A sum of squares for free fermions on a wheel with six spokes

The c are fermion operators, and n = c†c. There are N particles. Enclose the lowest eigenvalue E₀ of
  (a) H = 4n₇ − (c†₁c₂ + c†₁c₆ − c†₁c₇ + c†₂c₃ − c†₂c₇ + c†₃c₄ − c†₃c₇ + c†₄c₅ − c†₄c₇ + c†₅c₆ − c†₅c₇ − c†₆c₇ + h.c.); N = 5
  (b) H = 3n₇ − (c†₁c₂ + c†₁c₆ + 2c†₁c₇ + c†₂c₃ + 2c†₂c₇ + c†₃c₄ + 2c†₃c₇ + c†₄c₅ + 2c†₄c₇ + c†₅c₆ + 2c†₅c₇ + 2c†₆c₇ + h.c.); N = 5

Bounds are rounded outwards (lower ones down, upper ones up). Unless stated otherwise, percentages come from the rounded numbers as printed.

(a) The aim is to write the energy as a constant plus squares A†A, whose means cannot be negative. H is unchanged by complex conjugation and the site permutations (1 2 3 4 5 6) and (1 3)(4 6). Average the ground state over the group that these generate, and write ≃ between operators that then have equal means. Then H ≃ 4n₇ − 12c†₁c₂ + 12c†₁c₇. Take
  A₁ = 3c₁ + 3c₃ + 3c₅ + 8c₇
    A₁†A₁ = 9n₁ + 9n₃ + 9n₅ + 64n₇ + (9c†₁c₃ + 9c†₁c₅ + 24c†₁c₇ + 9c†₃c₅ + 24c†₃c₇ + 24c†₅c₇ + h.c.) ≃ 27n₁ + 64n₇ + 54c†₁c₃ + 144c†₁c₇
  A₂ = c†₃ + 4c†₄ + 3c†₅ − c†₇
    A₂†A₂ = 27 − n₃ − 16n₄ − 9n₅ − n₇ − (4c†₃c₄ + 3c†₃c₅ − c†₃c₇ + 12c†₄c₅ − 4c†₄c₇ − 3c†₅c₇ + h.c.) ≃ 27 − 26n₁ − n₇ − 32c†₁c₂ − 6c†₁c₃ + 16c†₁c₇
  (Σn − 5) ≃ −5 + 6n₁ + n₇, whose mean is 0
Let W = A₁†A₁ + 9A₂†A₂ + 35(Σn − 5), and compare it with the energy term by term:
operator | coefficient in W | in 24H
c†₁c₂ | 9·(−32) = −288 | −288
c†₁c₇ | 144 + 9·16 = 288 | 288
n₇ | 64 + 9·(−1) + 35 = 90 | 96
n₁ | 27 + 9·(−26) + 35·6 = 3 | 0
c†₁c₃ | 54 + 9·(−6) = 0 | 0
1 | 9·27 + 35·(−5) = 68 | 0
So 24H ≃ W − 68 − 3n₁ + 6n₇. As ⟨W⟩ ≥ 0 and products of n's have means in [0, 1] and the other terms in [−½, ½], E₀ ≥ (−68 − 3)/24 = −71/24 ≥ −2.9584.

For an upper bound, fill the orthogonal orbitals (−1, 0, −1, 0, 2, 0, 0), (0, 0, 0, 1, 0, −1, 0), (1, 0, −1, 0, 0, 0, 0), (0, 2, 0, −1, 0, −1, 0) and (1, 1, 1, 1, 1, 1, −1). Then γᵢⱼ = ⟨c†ᵢcⱼ⟩ is the sum of vᵢvⱼ/|v|² over the orbitals v, so γ₁₁ = γ₂₂ = γ₃₃ = γ₄₄ = γ₅₅ = γ₆₆ = 17/21, γ₇₇ = γ₁₂ = γ₁₆ = γ₂₃ = γ₃₄ = γ₄₅ = γ₅₆ = 1/7, γ₁₇ = γ₂₇ = γ₃₇ = γ₄₇ = γ₅₇ = γ₆₇ = −1/7. This gives −12·(1/7) + 12·(−1/7) = −24/7 from the hopping and 4·(1/7) = 4/7 from the site terms. So ⟨H⟩ = −20/7 ≤ −2.8571.

Hence −2.9584 ≤ E₀ ≤ −2.8571, a gap of 3.0% of the energy that the trial state gains by hopping (3.429). Numerically (uncertified) E₀ ≈ −2.8730, so the lower bound has 84% of the slack. Of the unrounded lower bound's slack in the ground state, in shares rounded to add up, the squares in turn hold 29%, 11%, and the leftover terms 60%.

(b) Average as before. Then H ≃ 3n₇ − 12c†₁c₂ − 24c†₁c₇. Take
  A₁ = c₁ + 2c₂ + c₃ + c₄ + c₅ + c₆ − 4c₇
    A₁†A₁ = n₁ + 4n₂ + n₃ + n₄ + n₅ + n₆ + 16n₇ + (2c†₁c₂ + c†₁c₃ + c†₁c₄ + c†₁c₅ + c†₁c₆ − 4c†₁c₇ + 2c†₂c₃ + 2c†₂c₄ + 2c†₂c₅ + 2c†₂c₆ − 8c†₂c₇ + c†₃c₄ + c†₃c₅ + c†₃c₆ − 4c†₃c₇ + c†₄c₅ + c†₄c₆ − 4c†₄c₇ + c†₅c₆ − 4c†₅c₇ − 4c†₆c₇ + h.c.) ≃ 9n₁ + 16n₇ + 16c†₁c₂ + 16c†₁c₃ + 8c†₁c₄ − 56c†₁c₇
  A₂ = c†₁ + 10c†₂ + 10c†₃ + c†₆ + 5c†₇
    A₂†A₂ = 227 − n₁ − 100n₂ − 100n₃ − n₆ − 25n₇ − (10c†₁c₂ + 10c†₁c₃ + c†₁c₆ + 5c†₁c₇ + 100c†₂c₃ + 10c†₂c₆ + 50c†₂c₇ + 10c†₃c₆ + 50c†₃c₇ + 5c†₆c₇ + h.c.) ≃ 227 − 202n₁ − 25n₇ − 222c†₁c₂ − 40c†₁c₃ − 20c†₁c₄ − 220c†₁c₇
  (Σn − 5) ≃ −5 + 6n₁ + n₇, whose mean is 0
Let W = 5A₁†A₁ + 2A₂†A₂ + 60(Σn − 5):
operator | in W | in 30H
c†₁c₂ | 5·16 + 2·(−222) = −364 | −360
c†₁c₇ | 5·(−56) + 2·(−220) = −720 | −720
n₇ | 5·16 + 2·(−25) + 60 = 90 | 90
n₁ | 5·9 + 2·(−202) + 60·6 = 1 | 0
c†₁c₃ | 5·16 + 2·(−40) = 0 | 0
c†₁c₄ | 5·8 + 2·(−20) = 0 | 0
1 | 2·227 + 60·(−5) = 154 | 0
So 30H ≃ W − 154 − n₁ + 4c†₁c₂. Thus E₀ ≥ (−154 − 1 − 2)/30 = −157/30 ≥ −5.2334.

For an upper bound, fill the orthogonal orbitals (0, −1, 0, 1, 0, 0, 0), (1, 0, −1, 0, 0, 0, 0), (0, −1, 0, −1, 0, 2, 0), (−1, 0, −1, 0, 2, 0, 0) and (2, 2, 2, 2, 2, 2, 3). Then γ₁₁ = γ₂₂ = γ₃₃ = γ₄₄ = γ₅₅ = γ₆₆ = 26/33, γ₇₇ = 3/11, γ₁₂ = γ₁₆ = γ₂₃ = γ₃₄ = γ₄₅ = γ₅₆ = 4/33, γ₁₇ = γ₂₇ = γ₃₇ = γ₄₇ = γ₅₇ = γ₆₇ = 2/11. This gives −12·(4/33) − 24·(2/11) = −64/11 from the hopping and 3·(3/11) = 9/11 from the site terms. So ⟨H⟩ = −5.

Hence −5.2334 ≤ E₀ ≤ −5, a gap of 4.0% of the energy that the trial state gains by hopping (5.818). Numerically E₀ ≈ −5.0000, so the lower bound has all of the slack. The squares hold 56%, 5%, and the leftover terms 39%.